A moment bootstrap for the ionic t–V model on the square lattice of plaquettes at n = 1/2

Spinless fermions move on an infinite two-dimensional lattice with sites A, B, C and D in each cell. Each cell's bonds, with the far end's cell offset in brackets, are of two types:
  α (in plaquettes): A–B, A–C, B–D, C–D, with t = 1, V = 6
  β (between plaquettes): B–A(1,0), D–C(1,0), C–A(0,1), D–B(0,1), with t = 0.3, V = 1.8
Each site has four bonds.

  H = Σ_bonds [−t T_ij + V q_i q_j] + Σ_sites ε q_i,

with T_ij = c†_i c_j + h.c. and q_i = n_i − ½. Here ε = −0.5 on A and D; ε = 0.5 on B and C. There are n = 1/2 fermions per site, or 2 per cell, and e is the ground-state energy per site. Which families of operators raise the lower bound on e most?

Bounds on e are rounded outwards (lower ones down, upper ones up). Gaps and percentages come from the rounded bounds.

For any operators O_a, the matrix ⟨O_a† O_b⟩ is positive semidefinite. The expectation values (moments) of a ground state averaged over the symmetries of H, particle–hole included, obey this. So the least energy of all symmetric moments that do, and that have the given density, is a lower bound, which a sum of squares certifies. Sites are named by position, so B10 is site B of cell (1,0). The equations of motion
  [c(A11), H] = −0.3 [c(B01) + c(C10)] − 0.5 c(A11) − [c(B11) + c(C11)] + 1.8 [q(B01) + q(C10)] c(A11) + 6 [q(B11) + q(C11)] c(A11),
  [c(B01), H] = −0.3 [c(D00) + c(A11)] − [c(A01) + c(D01)] + 0.5 c(B01) + 1.8 [q(D00) + q(A11)] c(B01) + 6 [q(A01) + q(D01)] c(B01)
suggest which O to try.

Positive density matrices on single bonds, kept throughout, give e ≥ −3.273821. At that optimum the amplitudes g = ⟨c†_i c_j⟩ around site A have Σg² = 4 × 0.491² ≈ 0.964, above Pauli's limit ⟨n⟩(1 − ⟨n⟩) = 0.594 × 0.406 ≈ 0.241. Operators are taken from windows: those of radius 0 to 4, counted in bonds, around the sites A00 B00 C00 hold 3, 10, 21, 36 and 55 sites. Taking as O every c_i and c†_i in the largest window gives −2.620875. With windows of radius 0, 1, 2, 3 and 4 this bound is −2.987673, −2.633644, −2.623439, −2.621159 and −2.620875.

Upper bounds come from trial states. Uncorrelated sites, filled at random so as to minimize just the on-site terms, have energy −2.2. A Hartree–Fock state with about equal densities on equivalent sites gives e ≤ −2.297415. Separate strips holding 3/4 of the bonds, in matrix-product states of bond dimension 20, give e ≤ −2.291589. A gap is the distance from a lower bound to −2.297415, relative to the energy −2.2 + 2.297415 = 0.097415 gained over the uncorrelated sites.

Each round now tries every remaining family and keeps the best. One-site operators fill the window of radius 3, and the others that of radius 2, which has 30 bonds. Here a pair i, j is a bond; a triple i, j, k is any three connected sites; l is two bonds from i. Adjoints are included. The 6-site ρ is the density matrix of the sites A00 B00 C00 D00 A01 B01. A ground state also has ⟨[H, O]⟩ = 0, which is tried for number-conserving O of low degree whose equation needs no new moments. Trials above a size limit were skipped. Each entry is the rise of the rounded lower bound, in percent of the distance 0.323460 from −2.620875 to the upper bound, and 0 stands for anything under 0.05.
family | new moments at first | round 1 | round 2
{n_i, c†_i c_j} | 234 | 99.4 | 0.3
c_i c_j | 60 | 12.8 | 0
q_i c_j | 407 | 99.5 | kept
c_i c_j c_k | 397 | 0 | 0.3
c†_i c_l | 301 | 0 | 0
c_i c_l | 163 | 0 | 0
q_i c_l | 936 | 0 | not tried
6-site ρ | 236 | 97.8 | 0.4
⟨[H, O]⟩ = 0 | 0 | no equations | 0
Most of what {n_i, c†_i c_j} offered in round 1 is also supplied by q_i c_j. Most of what 6-site ρ offered in round 1 is also supplied by q_i c_j.

In the ladder each row adds to those above it. The last columns are some uncertified means at one optimum. Sums and limits use their unrounded values.
added | moments | largest matrix | seconds for this solve alone | lower bound | gap | q_i on A and D | q_i on B and C | T_ij on α | q_i q_j on α | T_ij on β | Σg² | Pauli's limit
bonds only | 5 | 2 | <0.1 | −3.273821 | 1002% | 0.094 | −0.094 | 0.982 | −0.250 | 0.982 | 0.964 | 0.241
c_i | 73 | 55 | <0.1 | −2.620875 | 332% | 0.280 | −0.280 | 0.474 | −0.250 | 0.188 | 0.130 | 0.171
q_i c_j | 480 | 115 | 0.8 | −2.299044 | 1.7% | 0.474 | −0.474 | 0.185 | −0.241 | 0.040 | 0.018 | 0.025
6-site ρ | 675 | 115 | 2 | −2.297657 | 0.25% | 0.483 | −0.483 | 0.178 | −0.241 | 0.039 | 0.017 | 0.017

From the bound −2.297657 after round 2, leaving out q_i c_j costs 0.006761; c_i costs 0.005467; 6-site ρ costs 0.001387.

Result: −2.297657 ≤ e ≤ −2.297415, a gap of 0.25%.